Bottom of the lowest band, from local energies, in a hexagonal lattice with space group P3

A particle in the infinite continuum has H = −∇² + V, where

V = 1.5 C₁ + 0.6 C₂ − 0.5 C₃
C₁ = cos z
C₂ = sin(x + z) − sin(y − z) − sin(x − y − z)
C₃ = sin(2x − y) − sin(x − 2y) − sin(x + y)

The coordinates are the phases bᵢ·r of the cell's reciprocal basis, so ∇² = ∂x² + ∂x∂y + ∂y² + 0.5∂z², with energies in units of ħ²b₁²/2m. Reciprocal vectors G = (h, j, l) have integer entries, and |G|² = h² + hj + j² + 0.5l². Bound the least energy E₀, which is measured from V's mean.

Bounds are rounded outwards (lower ones down, upper ones up). Percentages come from the printed numbers.

Term by term V ≥ −(1.5×1 + 0.6×3 + 0.5×3) = −4.8, and subdividing the cell proves V ≥ v = −3.19. To improve on E₀ ≥ −3.19, write H = (∇ + ∇S)†·(∇ + ∇S) + ε, with S real and periodic. Here ε = V + ∇²S − |∇S|² is the local energy of exp(−S). The first term is nonnegative and annihilates exp(−S), so min ε ≤ E₀ ≤ max ε (Barta).

Build S from C₁, C₂ and C₃. Each symmetrized wave C below has −∇²C = tC, so its coefficient in ∇Cᵢ·∇Cⱼ is that in CᵢCⱼ times (tᵢ + tⱼ − t)/2.

wave | t | size at most
C₁ | 0.5 | 1
C₂ | 1.5 | 3
C₃ | 3 | 3
C₄ = sin x − sin y − sin(x − y) | 1 | 3
C₅ = cos 2z | 2 | 1
C₆ = cos(2x − y) + cos(x − 2y) + cos(x + y) | 3 | 3
C₇ = sin(x + 2z) − sin(y − 2z) − sin(x − y − 2z) | 3 | 3
C₈ = cos(x − 2z) + cos(y + 2z) + cos(x − y + 2z) | 3 | 3
C₉ = sin(2x − y + z) − sin(x − 2y − z) − sin(x + y − z) | 3.5 | 3
C₁₀ = sin(2x − y − z) − sin(x − 2y + z) − sin(x + y + z) | 3.5 | 3
C₁₁ = cos(2x + 2z) + cos(2y − 2z) + cos(2x − 2y − 2z) | 6 | 3
C₁₂ = cos(3x − y + z) + cos(2x − 3y − z) + cos(x + 2y − z) | 7.5 | 3
C₁₃ = cos(3x − 2y − z) + cos(2x + y + z) + cos(x − 3y + z) | 7.5 | 3
C₁₄ = cos 3x + cos 3y + cos(3x − 3y) | 9 | 3
C₁₅ = cos(4x − 2y) + cos(2x − 4y) + cos(2x + 2y) | 12 | 3

C₁² = 1/2 + (1/2) C₅, so |∇C₁|² = 1/4 − (1/4) C₅
C₁C₂ = (1/2) C₄ + (1/2) C₇, so ∇C₁·∇C₂ = (1/4) C₄ − (1/4) C₇
C₁C₃ = (1/2) C₉ + (1/2) C₁₀, so ∇C₁·∇C₃ = 0
C₂² = 3/2 + C₆ − C₈ − (1/2) C₁₁, so |∇C₂|² = 9/4 + (3/4) C₁₁
C₂C₃ = −(1/2) C₁₂ + (1/2) C₁₃, so ∇C₂·∇C₃ = (3/4) C₁₂ − (3/4) C₁₃
C₃² = 3/2 − C₆ + C₁₄ − (1/2) C₁₅, so |∇C₃|² = 9/2 − (3/2) C₆ − (3/2) C₁₄ + (3/2) C₁₅

For S = s₁C₁ + s₂C₂ + s₃C₃, ε has mean −0.25 s₁² − 2.25 s₂² − 4.5 s₃², and its terms include C₁ times 1.5 − 0.5 s₁, C₂ times 0.6 − 1.5 s₂ and C₃ times −0.5 − 3 s₃.

The coefficients 3, 0.4 and −1/6 would make ∇²S cancel V. Tuned for a term-by-term estimate, S = 0.34 C₂ − 0.16 C₃ gives
ε = −0.3753 + 1.5 C₁ + 0.09 C₂ − 0.02 C₃ + 0.0384 C₆ − 0.0867 C₁₁ + 0.0816 C₁₂ − 0.0816 C₁₃ + 0.0384 C₁₄ − 0.0384 C₁₅.
The waves add up to at most 2.926 in size, so E₀ ≥ −3.31, which is no better than v.

Tuned for the true minimum, S = 0.91 C₁ + 0.23 C₂ − 0.12 C₃ gives
ε = −0.39085 + 1.045 C₁ + 0.255 C₂ − 0.14 C₃ − 0.10465 C₄ + 0.207025 C₅ + 0.0216 C₆ + 0.10465 C₇ − 0.039675 C₁₁ + 0.0414 C₁₂ − 0.0414 C₁₃ + 0.0216 C₁₄ − 0.0216 C₁₅.
Subdivision proves −1.85 ≤ ε ≤ 1.8 everywhere.

Since min ε is concave in S, it can be maximized numerically, and then proved by subdivision. The listed waves join S in order of their terms' sizes in the last ε above. The shortfall is measured from the upper end of −1.3974 ≤ E₀ ≤ −1.3973, which Ritz's method and a Schur complement give in 431 fully symmetric functions (the ground state is positive, so it has that symmetry).

waves in S | rounded coefficients of C₁, C₂, C₃ | E₀ ≥ | relative shortfall | time
C₁, C₂ and C₃ | 0.91, 0.23, −0.12 | −1.842 | 32% | 44 ms
+ C₄, C₇ | 1.1, 0.26, −0.11 | −1.662 | 19% | 0.4 s
+ C₅, C₁₂, C₁₃ | 1.3, 0.25, −0.12 | −1.640 | 17% | 0.5 s
+ C₆, C₈, C₉, C₁₀, C₁₁, C₁₄, C₁₅ | 1.2, 0.28, −0.13 | −1.528 | 9.4% | 4.7 s
+ 15 more from the previous row's ε | 1.4, 0.27, −0.14 | −1.468 | 5.1% | 1.1 s

Add one wave to C₁, C₂ and C₃ and optimize again, for six of the twelve others. C₄ with a rounded coefficient of −0.058 gives E₀ ≥ −1.699 (removing 32% of the shortfall), C₅ with 0.12 gives −1.796 (10%), C₇ with 0.033 gives −1.685 (35%), C₁₁ with −0.012 gives −1.703 (31%), C₁₂ with −0.0042 gives −1.756 (19%) and C₁₃ with −0.0046 gives −1.753 (20%).

Second-order perturbation theory gives −1.5²×(1/2)/0.5 − 0.6²×(3/2)/1.5 − 0.5²×(3/2)/3 ≈ −2.735, which is provably too low, by about 96% of |E₀|.